Casimir bounds for Cu₄Mn₃ as a fan of 5 triangles

Sites 1, 3, 4, 6 are Cu²⁺ (s = 1/2); sites 2, 5, 7 are Mn²⁺ (s = 5/2). H = Σ J Sᵢ·Sⱼ over 11 bonds (model values, cm⁻¹):
J = 20 on 1–7, 3–7, 4–7, 6–7
J = 10 on 1–2, 2–3, 4–5, 5–6
J = −10 on 3–4
J = 1 on 2–7, 5–7
Bound E₀, the lowest of its 3456 energies, by splitting H into solvable pieces.

Bounds are rounded outwards (lower ones down, upper ones up). Gaps, the slack and its shares come from the printed numbers.

If H is a sum of pieces, E₀ is at least the sum of their lowest eigenvalues. S(A) sums the spins on the sites A, so S(A)² = Σ s(s+1) + 2Σ Sᵢ·Sⱼ. Two such spins of sizes a and b, coupled to c (written a ⊗ b → c), have S(A)·S(B) = [c(c+1) − a(a+1) − b(b+1)]/2. Images are under (1 6)(2 5)(3 4).

Minimizing each bond, E₀ ≥ −4×10×(1/2)×(5/2 + 1) − 4×20×(1/2)×(5/2 + 1) − 2×(5/2)×(5/2 + 1) − 10×(1/2)×(1/2) = −230. That would need S₇·S(1…6) = −4×1.75 − 2×8.75 = −24.5, below its minimum −20.

A star is a site with some of its neighbours. A linear program shares the couplings among stars:
  S₇·S(1…6) ≥ −(5/2)×(7 + 1) = −20
  9 S₇·S(1,3,4,6) ≥ −9×2×(5/2 + 1) = −63
  10 S₁·S(2,7) ≥ −10×(1/2)×(5 + 1) = −30; likewise S₆·S(5,7)
  10 S₃·S(2,7) ≥ −10×(1/2)×(5 + 1) = −30; likewise S₄·S(5,7)
  −10 S₃·S₄ ≥ −10×(1/2)×(1/2) = −2.5
Pairs in several pieces get their full J: 10 + 9 + 1 = 20 on 1–7, 3–7 (and pairs equivalent by symmetry). So E₀ ≥ −20 − 63 − 2×30 − 2×30 − 2.5 = −205.5. No weights do better: ⟨Sᵢ·Sⱼ⟩ = −1.25 on 1–2, 2–3, 4–5, 5–6; −1.75 on 1–7, 3–7, 4–7, 6–7; −6.5 on 2–7, 5–7; 0.25 on 3–4 obeys all such inequalities at this energy. But it makes S(1,2,7)² = 18.25 + 2×(−1.25 − 1.75 − 6.5) = −0.75, below its minimum 0.75.

Adding triangles:
  10 S₇·S(1,3,4,6) ≥ −10×2×(5/2 + 1) = −70
  10 S₁·S(2,7) ≥ −10×(1/2)×(5 + 1) = −30; likewise S₆·S(5,7)
  0.5 S(2,3,7)² ≥ 0.5×(1/2)×(3/2) = 0.375; likewise S(4,5,7)²
  9 S₃·S(2,7) ≥ −9×(1/2)×(5 + 1) = −27; likewise S₄·S(5,7)
  −10 S₃·S₄ ≥ −10×(1/2)×(1/2) = −2.5
Pairs in several pieces get their full J: 2×10 = 20 on 1–7; 9 + 1 = 10 on 2–3; 10 + 9 + 1 = 20 on 3–7 (and pairs equivalent by symmetry). Subtract the squares' s(s+1) terms, 2×8.75 + 1×0.75 = 18.25. So E₀ ≥ −70 − 2×30 + 2×0.375 − 2×27 − 2.5 − 18.25 = −204. Bicliques such as S(1,3)·S(2,7) gain nothing.

S(A)², S(B)² and S(A)·S(B) commute, so mixed pieces are solvable too, bonded or not:
  10 S₁·S(2,7) + 0.5 S(2,7)² is least at 1/2 ⊗ 5 → 9/2: 10×(−3) + 0.5×30 = −15 [2 images]
  10 S₃·S(2,7) ≥ −10×(1/2)×(5 + 1) = −30; likewise S₄·S(5,7)
  10 S₁·S₇ ≥ −10×(1/2)×(5/2 + 1) = −17.5; likewise S₆·S₇
  −10 S₃·S₄ ≥ −10×(1/2)×(1/2) = −2.5
  10 S₃·S₇ ≥ −10×(1/2)×(5/2 + 1) = −17.5; likewise S₄·S₇
Pairs in several pieces get their full J: 2×10 = 20 on 1–7, 3–7 (and pairs equivalent by symmetry). Subtract the squares' s(s+1) terms, 2×8.75 = 17.5. So E₀ ≥ −2×15 − 2×30 − 2×17.5 − 2.5 − 2×17.5 − 17.5 = −180.

Any state's mean energy bounds E₀ from above. A collinear state with 2, 5, 7 down frustrates 2–7, 5–7 and gives −4×25 − 4×12.5 − 2.5 + 2×6.25 = −140. In a coupled state Sᵢ acts as gᵢS(A) (projection theorem), with g = 1 at first. Joining A to B adds the energy K times the product S(A)·S(B), where K = Σ J gᵢgⱼ over the bonds between them:
  Align S(1,3) to 1: g = 1/2.
  Align S(4,6) to 1: g = 1/2.
  Align S(5,7) to 5: g = 1/2, inner bonds 1×6.25 = 6.25.
  S(4,6) with S(5,7), 1 ⊗ 5 → 4: product (20 − 2 − 30)/2 = −6, K = 2×10×(1/2)×(1/2) + 2×20×(1/2)×(1/2) = 15, energy −90; g scales by (2 − 6)/20 = −1/5 and 6/5.
  S₂ with S(4,5,6,7), 5/2 ⊗ 4 → 13/2: product (48.75 − 8.75 − 20)/2 = 10, K = 1×(3/5) = 0.6, energy 6; g scales by (8.75 + 10)/48.75 = 5/13 and 8/13.
  S(1,3) with S(2,4,5,6,7), 1 ⊗ 13/2 → 11/2: product (35.75 − 2 − 48.75)/2 = −7.5, K = 2×10×(5/13)×(1/2) + 2×20×(24/65)×(1/2) − 10×(−4/65)×(1/2) = 150/13, energy −1125/13.
So E₀ ≤ 6.25 − 90 + 6 − 1125/13 = −8543/52, with S = 11/2.

method | certified E₀ | relative gap to −171.69
11 bonds | ≥ −230.00 | 34%
+ 75 stars | ≥ −205.50 | 20%
+ 5 triangles | ≥ −204.00 | 19%
+ 4 bicliques | ≥ −204.00 | 19%
9 pieces as above | ≥ −180.00 | 4.8%
SDP, ⟨O†O⟩ ≥ 0 for O linear in the spins (12 moments, <0.1 s) | ≥ −297.41 | 73%
SDP, O quadratic (95 moments, <0.1 s) | ≥ −172.03 | 0.20%
collinear | ≤ −140.00 | 18%
coupled | ≤ −164.28 | 4.3%
diagonalization (blocks ≤ 78, <0.1 s) | −171.70 to −171.69 | 0

Uncertified ⟨Sᵢ·Sⱼ⟩, averaged over images, in the ground state (coupled state in brackets): −1.29 (−1.47) on 1–2, −1.61 (−1.44) on 1–7, −1.28 (−1.47) on 2–3, 5.71 (6.13) on 2–7, 0.24 (0.23) on 3–4, −1.62 (−1.44) on 3–7. The last split's slack, −171.69 + 180 = 8.31, divides among its pieces by how far their means in that state (from unrounded correlations) exceed their minima:
piece | mean | minimum | share with images
10 S₁·S₇ | −16.14 | −17.5 | 33%
10 S₃·S₇ | −16.2 | −17.5 | 31%
10 S₃·S(2,7) | −28.98 | −30 | 25%
10 S₁·S(2,7) + 0.5 S(2,7)² | −14.58 | −15 | 10%
−10 S₃·S₄ | −2.38 | −2.5 | 1%

Diagonalization finds S = 11/2 for the ground state. It puts other total spins, led by 9/2, above −167.71, so at least 3.98 cm⁻¹ higher.